Three protons and three neutrons in the 0f7/2 shell with a Gaussian force: bounds on the lowest I = 1, T = 0 level

Three protons and three neutrons occupy one j = 7/2 orbit, a finite basis of 16 states, as in the simplest model of ⁴⁶V on a ⁴⁰Ca core. In MeV,
H = −2 n₀ − 0.86 n₁ − 1.14 n₂ − 1.54 n₃ − 0.11 n₄ − 2.29 n₅ + 0.96 n₆ − 4.69 n₇,
where n_J counts the pairs of angular momentum J = 0, …, 7 (isospin 1 for even J, 0 for odd). The pair energies come, scaled and rounded, from an attraction ∝ exp(−r²/μ²) in even partial waves, and a repulsion half as strong in odd ones, with μ = 2 in units of the oscillator length. Bound E, the lowest of the seven levels with total spin I = 1 and isospin T = 0.

Bounds are rounded outwards (lower ones down, upper ones up), and the certificate's collected terms down. Gaps and percentages come from the printed numbers.

⟨H⟩ depends only on the mean n_J ≥ 0, so minimizing it under any conditions that every state obeys bounds E from below. There are 6·5/2 = 15 pairs, so E ≥ 15·(−4.69) = −70.35. Written as a sum over pairs, T² fixes Y = n₀ + n₂ + n₄ + n₆ at T(T + 1)/2 + 3·6·4/8 = 9. Likewise I² fixes X = 2 n₁ + 6 n₂ + 12 n₃ + 20 n₄ + 30 n₅ + 42 n₆ + 56 n₇ at I(I + 1) + 6·4·j(j + 1) = 2 + 378 = 380. These sum rules give −43.04, at n₀ = 167/21, n₆ = 22/21 and n₇ = 6.

The square of the rank-k multipole operator (k = 2, …, 7) can't be negative. Recoupled into pairs, it is G_k = 6 + 2 Σ R_k(J) n_J ≥ 0, with R_k(J) = −8(−1)^J{7/2 7/2 J; 7/2 7/2 k} (a 6j symbol). The isovector one (k ≥ 1) is G′_k = 18 + 2 (Σ_(J even) − 3 Σ_(J odd)) R_k(J) n_J ≥ 0. The SO(5) quasi-spin Casimir gives n₀ = [(6 − v)(16 − v)/4 + t(t + 1)]/8 at seniority v and reduced isospin t. State counting allows (v, t) = (2, 0), (4, 1) and (6, 0), with n₀ = 7/4, 1 and 0, so n₀ ≤ 7/4.

Of these 14 inequalities the minimum violates six. Each step imposes the violated one that raises the bound most. Only the closest runners-up are named, and bounds come from the unrounded minima.
1. G′₁ = 18 − (126 n₀ − 354 n₁ + 102 n₂ − 234 n₃ + 46 n₄ − 18 n₅ − 42 n₆ + 294 n₇)/63 is −25.2 there. Imposing G′₁ ≥ 0 gives E ≥ −29.01, at n₀ = 313/56, n₁ ≈ 1.84, n₆ = 191/56 and n₇ ≈ 4.16. In its place, G₇ (which was −9.9) would give −34.12, n₀ ≤ 7/4 would give −39.88 and G₃ (which was −8.4) would give −41.11.
2. Imposing n₀ ≤ 7/4 gives E ≥ −27.05, at n₀ = 7/4, n₁ ≈ 1.84, n₂ = 215/48, n₆ = 133/48 and n₇ ≈ 4.16. In its place, G₇ (which was −2.3) would give −27.78, G₃ (which was −9.2) would give −27.89 and G₅ (which was −6.1) would give −28.06.
3. G₃ = 6 − (462 n₀ + 286 n₁ + 22 n₂ − 186 n₃ − 202 n₄ + 6 n₅ + 238 n₆ − 98 n₇)/231 is −1.29 there. Imposing G₃ ≥ 0 gives E ≥ −27.03, at n₀ = 7/4, n₁ = 101/82, n₂ = 215/48, n₃ ≈ 0.744, n₆ = 133/48 and n₇ ≈ 4.02.
Now all 14 hold. For a certificate, subtract the conditions with rounded multipliers, collect terms, and give all 15 pairs the lowest coefficient:
H ≥ H − 0.5127 G′₁ − 0.4753 (7/4 − n₀) − 0.01686 G₃ − 3.307 (Y − 9) − 0.02622 (X − 380)
≥ 29.5650 − 3.7726 n₀ − 3.7725 n₁ − 3.7727 n₂ − 3.7726 n₃ − 3.5818 n₄ − 3.2227 n₅ − 3.7727 n₆ − 3.7729 n₇
≥ 29.5650 − 15·3.7729 ≥ −27.03.
Leaving out one group at a time, the linear program falls to −34.00 without the G′_k, to −27.30 without seniority and to −27.05 without the odd-rank G_k, and can spare the even-rank G_k.

Trial states in this sector bound E from above. One of greatest G₂, with n_J ≈ 0.70, 1.21, 3.96, 1.19, 1.29, 0.61, 3.05, 2.98, gives E ≤ −21.39. The best I = 1, T = 0 vector in 250 determinants (40 ms), with n_J ≈ 0.09, 0.36, 2.96, 1.57, 4.91, 1.04, 1.05, 3.02, gives E ≤ −22.39. The best vector's excess of 4.64 MeV over −27.03 comes from the certificate's terms (multiplier times value in the unrounded state), led by 0.5127·4.19 for G′₁ (46%), 0.1911·4.91 for n₄ (20%), 0.4753·1.66 for (7/4 − n₀) (17%), 0.5502·1.04 for n₅ (12%) and 0.01686·10.8 for G₃ (4%). The other 1% is rounding.

For O of the form a†a†a† (T1) or a†a†a (T2), the three-body terms of O†O + OO† ≥ 0 cancel, which leaves 37 matrix conditions on the n_J, of size ≤ 8. Step 3 violates 13, above all T2 at rank 1/2 and isospin 1/2. That one implies −97 n₀ − 56 n₁ + 4 n₂ + 87 n₃ + 137 n₄ + 19 n₅ − 73 n₆ + 51 n₇ ≥ 0, where step 3 has −153, and this cut alone gives −26.94. With all 37, a minimum (uncertified) has n_J ≈ 1.75, 0.94, 3.51, 0.98, 1.11, 0.63, 2.64, 3.46.
conditions | E ≥ | gap | time
sum rules | −43.04 | 378% | <1 ms
linear program | −27.03 | 85% | 1 ms
+ T1 | −27.03 | 85% | 20 ms
+ T2 | −25.05 | 49% | 40 ms
Gaps to the upper bound are shares of the 5.46 MeV of binding below −16.93, the mean energy of all T = 0 states. So −25.05 ≤ E ≤ −22.39 MeV, with the lower bound from the T2 row, whose own certificate isn't printed.

Nearby spins have these numbers of levels, two lower bounds and upper bound.
I | levels | linear program | + T1, T2 | E ≤
1 | 7 | −27.03 | −25.05 | −22.39
2 | 4 | −26.57 | −24.68 | −21.08
3 | 12 | −26.77 | −24.81 | −22.68
4 | 8 | −26.20 | −24.33 | −22.61
5 | 12 | −26.30 | −24.28 | −23.38
6 | 9 | −25.62 | −23.70 | −23.05
7 | 11 | −25.61 | −23.50 | −22.65
8 | 6 | −24.84 | −22.80 | −21.77
The lowest T = 0 level lies at or below −23.38. Run on all 14 possible spins, listed or not, the linear program leaves I ≤ 10 for it, the least bound among the rest being −23.27 at I = 11. Adding T1 and T2 leaves I ≤ 7, the least bound among the rest being −23.27 at I = 11, where only the linear program was run.